What does it cost to align the spins of No²⁷⁺?

The nobelium ion No²⁷⁺ has 75 electrons and a fixed nucleus, with H = Σᵢ(−½∇ᵢ² − 102/rᵢ) + W (continuum, nonrelativistic, atomic units), where W sums 1/rᵢⱼ over 2775 pairs. Bound the lowest energy E(S) at total spin S = 1/2, 13/2, 23/2, 35/2, 45/2, 57/2, 65/2, 73/2 and 75/2, and compare it with the ground state's, E₀.

Bounds, including those on the percentage cost of full polarization, are rounded outwards (lower ones down, upper ones up). Gaps and percentages come from the printed numbers.

The Hartree–Fock determinant [Xe] 4f¹⁴ 5d⁷ ⁴F gives E₀ ≤ −32506. A multiplet of spin S or more has a component with 75/2 + S electrons up and 75/2 − S down, which fill levels separately. Without W, shell n holds n² of each at −5202/n²:

S | up, by shell | down, by shell | Σ 1/(2n²) | E(S) ≥
1/2 | 1 + 4 + 9 + 16 + 8 | 1 + 4 + 9 + 16 + 7 | 43/10 | −44738
13/2 | 1 + 4 + 9 + 16 + 14 | 1 + 4 + 9 + 16 + 1 | 43/10 | −44738
23/2 | 1 + 4 + 9 + 16 + 19 | 1 + 4 + 9 + 12 | 851/200 | −44270
35/2 | 1 + 4 + 9 + 16 + 25 | 1 + 4 + 9 + 6 | 67/16 | −43567
45/2 | 1 + 4 + 9 + 16 + 25 + 5 | 1 + 4 + 9 + 1 | 1181/288 | −42664
57/2 | 1 + 4 + 9 + 16 + 25 + 11 | 1 + 4 + 4 | 31/8 | −40316
65/2 | 1 + 4 + 9 + 16 + 25 + 15 | 1 + 4 | 89/24 | −38582
73/2 | 1 + 4 + 9 + 16 + 25 + 19 | 1 | 235/72 | −33958
75/2 | 1 + 4 + 9 + 16 + 25 + 20 | 0 | 25/9 | −28900

This already excludes S = 75/2 for the ground state. Smearing the 75 electrons to Gaussians of width s lowers their repulsion, and their difference from a screening charge (charges q shaped like exp(−r²/a²)) has a positive Coulomb energy. Dropping that square gives Onsager's inequality W ≥ Σᵢu(rᵢ) − D, with u(r) = maxₛ[Σq erf(r/√(a² + s²))/r − 1/(√(2π)s)] and D = ΣΣqq′/√(π(a² + a′²)). That leaves independent electrons, whose lowest levels we add up. In −½∇² − 102/r + u with no condition on the spin, (q, a) = (3.2, 0.019), (13.1, 0.067), (33.1, 0.2), (25.3, 0.47) gives D ≤ 10391.31 and, per electron, the lower bounds 1s² −4636.40, 2s² −850.53, 2p⁶ −828.67, 3s² −244.72, 3p⁶ −233.38, 3d¹⁰ −211.64, 4s² −85.77, 4p⁶ −80.21, 4d¹⁰ −69.64, 4f¹⁴ −54.91, 5s² −38.42, 5p⁶ −35.93, 5d⁷ −31.36, so E₀ ≥ −22581.88 − 10391.31 ≥ −32974.

Refitting the screening for each S, and taking a determinant of that spin, brackets each excitation energy:

S | determinant | E(S) ≤ | E(S) ≥ | E(S) − E₀
1/2 | [Xe] 4f¹⁴ 5d⁷ | −32506 | −32974 | 0 to 468
13/2 | [Kr] 4d¹⁰ 4f¹⁴ 5s² 5p³ 5d⁵ 5f⁵ | −32466 | −32930 | 0 to 508
23/2 | [Kr] 4d¹⁰ 4f¹⁰ 5s 5p³ 5d⁵ 5f⁷ 6s 6p² | −32325 | −32777 | 0 to 649
35/2 | [Kr] 4d⁷ 4f⁷ 5s 5p³ 5d⁵ 5f⁷ 5g⁷ 6s 6p | −32052 | −32485 | 21 to 922
45/2 | [Ar] 3d¹⁰ 4s² 4p³ 4d⁵ 4f⁷ 5s 5p³ 5d⁵ 5f⁷ 5g⁹ 6s 6p³ 6d | −31742 | −32155 | 351 to 1232
57/2 | [Ar] 3d⁵ 4s 4p³ 4d⁵ 4f⁷ 5s 5p³ 5d⁵ 5f⁷ 5g⁹ 6s 6p³ 6d⁵ 6f² | −30575 | −30944 | 1562 to 2399
65/2 | [Ne] 3s 3p³ 3d⁵ 4s 4p³ 4d⁵ 4f⁷ 5s 5p³ 5d⁵ 5f⁷ 5g⁹ 6s 6p³ 6d⁵ 6f⁶ | −29551 | −29883 | 2623 to 3423
73/2 | 1s² 2s 2p³ 3s 3p³ 3d⁵ 4s 4p³ 4d⁵ 4f⁷ 5s 5p³ 5d⁵ 5f⁷ 5g⁹ 6s 6p³ 6d⁵ 6f⁷ 6g³ | −25959 | −26219 | 6287 to 7015
75/2 | 1s 2s 2p³ 3s 3p³ 3d⁵ 4s 4p³ 4d⁵ 4f⁷ 5s 5p³ 5d⁵ 5f⁷ 5g⁹ 6s 6p³ 6d⁵ 6f⁷ 6g⁴ | −21202 | −21422 | 11084 to 11772

Here are the certificates for four of these rows. For S = 23/2, (q, a) = (3.3, 0.019), (13.6, 0.069), (31.5, 0.2), (26.1, 0.52) and D ≤ 9991.66 (the unrounded sum of self-energies near 229, 1069, 1979, 523 and cross terms near 708, 584, 187, 2285, 764, 1665). For S = 35/2, (q, a) = (2.9, 0.018), (11.8, 0.063), (25.3, 0.17), (34.7, 0.48) and D ≤ 9638.82 (the unrounded sum of self-energies near 186, 882, 1502, 1001 and cross terms near 589, 484, 236, 1858, 954, 1945). For S = 65/2, (q, a) = (3, 0.019), (11.1, 0.063), (24.5, 0.22), (35.7, 0.59) and D ≤ 7732.65 (the unrounded sum of self-energies near 189, 780, 1088, 862 and cross terms near 571, 376, 205, 1341, 754, 1567). For S = 75/2, (q, a) = (2.9, 0.029), (10.5, 0.095), (27.5, 0.26), (33.9, 0.66) and D ≤ 6553.83 (the unrounded sum of self-energies near 116, 463, 1160, 695 and cross terms near 346, 344, 168, 1177, 602, 1483). Lower bounds on the filled levels:

subshell | S = 23/2 | S = 35/2 | S = 65/2 | S = 75/2
1s | 1↑ 1↓ −4642.95 | 1↑ 1↓ −4653.68 | 1↑ 1↓ −4720.22 | 1↑ −4836.59
2s | 1↑ 1↓ −857.87 | 1↑ 1↓ −866.78 | 1↑ 1↓ −924.64 | 1↑ −984.83
2p | 3↑ 3↓ −836.03 | 3↑ 3↓ −845.22 | 3↑ 3↓ −904.86 | 3↑ −973.90
3s | 1↑ 1↓ −251.76 | 1↑ 1↓ −258.85 | 1↑ −298.83 | 1↑ −324.09
3p | 3↑ 3↓ −240.45 | 3↑ 3↓ −247.75 | 3↑ −289.41 | 3↑ −317.34
3d | 5↑ 5↓ −218.82 | 5↑ 5↓ −226.48 | 5↑ −272.27 | 5↑ −304.07
4s | 1↑ 1↓ −90.91 | 1↑ 1↓ −94.78 | 1↑ −115.75 | 1↑ −126.63
4p | 3↑ 3↓ −85.39 | 3↑ 3↓ −89.36 | 3↑ −110.93 | 3↑ −122.64
4d | 5↑ 5↓ −74.96 | 5↑ 2↓ −79.15 | 5↑ −102.18 | 5↑ −114.83
4f | 7↑ 3↓ −60.62 | 7↑ −65.33 | 7↑ −91.09 | 7↑ −103.61
5s | 1↑ −40.79 | 1↑ −41.67 | 1↑ −51.21 | 1↑ −55.78
5p | 3↑ −38.26 | 3↑ −39.13 | 3↑ −48.73 | 3↑ −53.52
5d | 5↑ −33.60 | 5↑ −34.44 | 5↑ −44.19 | 5↑ −49.14
5f | 7↑ −27.55 | 7↑ −28.35 | 7↑ −38.25 | 7↑ −42.88
5g | empty | 8↑ −21.82 | 9↑ −30.96 | 9↑ −34.94
6s | 1↑ −22.74 | 1↑ −22.92 | 1↑ −26.70 | 1↑ −28.39
6p | 2↑ −21.53 | empty | 3↑ −25.45 | 3↑ −27.19
6d | empty | empty | 5↑ −23.17 | 5↑ −24.89
6f | empty | empty | 6↑ −20.23 | 7↑ −21.69
6g | empty | empty | empty | 4↑ −17.89

So E(23/2) ≥ −22784.42 − 9991.66 ≥ −32777, E(35/2) ≥ −22845.51 − 9638.82 ≥ −32485, E(65/2) ≥ −22149.38 − 7732.65 ≥ −29883 and E(75/2) ≥ −14868.01 − 6553.83 ≥ −21422. As −32485 > −32506, every ground state of No²⁷⁺ has S ≤ 33/2. S = 23/2 is not excluded: its determinant is 181 above the best one, but its gap is 452. Between neighbouring rows the bounds prove E(45/2) < E(57/2), E(57/2) < E(65/2), E(65/2) < E(73/2) and E(73/2) < E(75/2).

Each gap, split by evaluating the steps in the determinant, against its exchange energy X (uncertified):

S | gap | smearing loss | dropped square | the rest | X | gap/X
1/2 | 468 | 204 | 260 | 4 | 483 | 0.97
13/2 | 464 | 202 | 259 | 3 | 484 | 0.96
23/2 | 452 | 195 | 253 | 4 | 477 | 0.95
35/2 | 433 | 186 | 244 | 3 | 471 | 0.92
45/2 | 413 | 176 | 233 | 4 | 469 | 0.88
57/2 | 369 | 156 | 210 | 3 | 447 | 0.83
65/2 | 332 | 138 | 191 | 3 | 440 | 0.75
73/2 | 260 | 103 | 154 | 3 | 408 | 0.64
75/2 | 220 | 81 | 136 | 3 | 383 | 0.57

From S = 1/2 to 75/2 the antiparallel pairs, which no Fermi hole keeps apart, go from 1406 to 0, and the smearing loss from 42% to 21% of X. Full polarization costs between 34.0% and 35.8% of the total binding energy.